One proton and three neutrons in the 0d5/2 shell with pairing and a quadrupole force: bounds on the lowest T = 1 level

One proton and three neutrons occupy one j = 5/2 orbit, a finite basis of 12 states, as in the simplest model of ²⁰F on a ¹⁶O core. In MeV,
H = −2 n₀ − 0.66 n₁ − 0.1 n₂ + 0.41 n₃ + 0.5 n₄ − 0.36 n₅,
where n_J counts the pairs of angular momentum J = 0, …, 5 (isospin 1 for even J, 0 for odd). The pair energies are those of a quadrupole–quadrupole attraction, rounded, with a further 1 MeV of attraction for J = 0. Bound E, the lowest of the 13 levels with isospin T = 1 and any total spin I.

After allowing for any numerical error, bounds are rounded outwards (lower ones down, upper ones up). Gaps and percentages come from the printed numbers.

⟨H⟩ depends only on the mean n_J ≥ 0, so minimizing it under any conditions that every state obeys bounds E from below. There are 4·3/2 = 6 pairs, so E ≥ 6·(−2) = −12. Written as a sum over pairs, T² fixes Y = n₀ + n₂ + n₄ at T(T + 1)/2 + 3·4·2/8 = 4. These sum rules give −9.32, at n₀ = 4 and n₁ = 2.

The square of the rank-k multipole operator (k = 1, …, 5) can't be negative. Recoupled into pairs, it is G_k = 4 + 2 Σ R_k(J) n_J ≥ 0, with R_k(J) = −6(−1)^J{5/2 5/2 J; 5/2 5/2 k} (a 6j symbol). The isovector one (k ≥ 1) is G′_k = 12 + 2 (Σ_(J even) − 3 Σ_(J odd)) R_k(J) n_J ≥ 0. The SO(5) quasi-spin Casimir gives n₀ = [(4 − v)(14 − v)/4 + t(t + 1) − 2]/6 at seniority v and reduced isospin t. State counting allows (v, t) = (2, 1), (2, 0) and (4, 1), with n₀ = 1, 2/3 and 0, so n₀ ≤ 1.

Of these 11 inequalities the minimum violates five. Each step imposes the violated one that raises the bound most. Only the closest runners-up are named.
1. Imposing n₀ ≤ 1 gives E ≥ −3.62, at n₀ = 1, n₁ = 2 and n₂ = 3. In its place, G₃ (which was −5.3) would give −6.36, G₁ (which was −7.5) would give −7.47 and G₅ (which was −1.1) would give −7.86.
2. G₁ = 4 − (70 n₀ + 62 n₁ + 46 n₂ + 22 n₃ − 10 n₄ − 50 n₅)/35 is −5.49 there. Imposing G₁ ≥ 0 gives E ≥ −3.11, at n₀ = 1, n₁ = 2/7, n₂ = 3 and n₅ = 12/7. In its place, G′₅ (which was −0.71) would give −3.57.
Now all 11 hold. The linear program's multipliers give a certificate, in which no term after the first is negative in this sector. Using Σ n_J = 6,
H = −1087/350 + (337/350) n₃ + (9/20) n₄ + (257/140) (1 − n₀) + (3/32) G₁ + (181/350) (Y − 4) ≥ −1087/350.
Leaving out one group at a time, the linear program falls to −4.52 without seniority and to −3.57 without the odd-rank G_k, and can spare the G′_k or the even-rank G_k.

Trial states in this sector bound E from above. The best T = 1 vector in 16 determinants (5 ms), with n_J ≈ 0.92, 0.47, 1.10, 0.17, 1.98, 1.36, gives E ≤ −1.68. The best vector's excess of 1.43 MeV over −3.11 comes from the certificate's terms (multiplier times value in the unrounded state), led by (9/20)·1.98 for n₄ (62%), (3/32)·2.29 for G₁ (15%), (337/350)·0.172 for n₃ (12%) and (257/140)·0.0817 for (1 − n₀) (10%). The other 1% is rounding.

For O of the form a†a†a† (T1) or a†a†a (T2), the three-body terms of O†O + OO† ≥ 0 cancel, which leaves 25 matrix conditions on the n_J, of size ≤ 6. Step 2 violates four, above all T2 at rank 5/2 and isospin 1/2. That one implies −9 n₀ + 33 n₁ − 2 n₂ + 12 n₃ + 7 n₄ − n₅ ≥ 0, where step 2 has −7.3, and this cut alone gives −2.98. With all 25, a minimum (uncertified) has n_J ≈ 1.00, 0.60, 2.37, 0.00, 0.63, 1.40.
conditions | E ≥ | gap | time
sum rules | −9.32 | 398% | <1 ms
linear program | −3.11 | 74% | <1 ms
+ T1 | −3.11 | 74% | 10 ms
+ T2 | −2.83 | 60% | 30 ms
Gaps to the upper bound are shares of the 1.92 MeV of binding below 0.24, the mean energy of all T = 1 states. So −2.83 ≤ E ≤ −1.68 MeV, with the lower bound from the T2 row, whose own certificate isn't printed.

With one proton, other numbers of neutrons and the least isospin that each allows, the two lower bounds and the upper one are:
neutrons | levels | linear program | + T1, T2 | E ≤
1 | 3 | −0.66 | −0.66 | −0.65
2 | 9 | −3.13 | −3.13 | −2.68
3 | 13 | −3.11 | −2.83 | −1.68
4 | 11 | −3.21 | −2.94 | −1.87
5 | 5 | −1.46 | −0.56 | 0.50
The second difference E(2) + E(4) − 2E(3) is therefore between −2.71 and 1.11 MeV. Its sign is left open.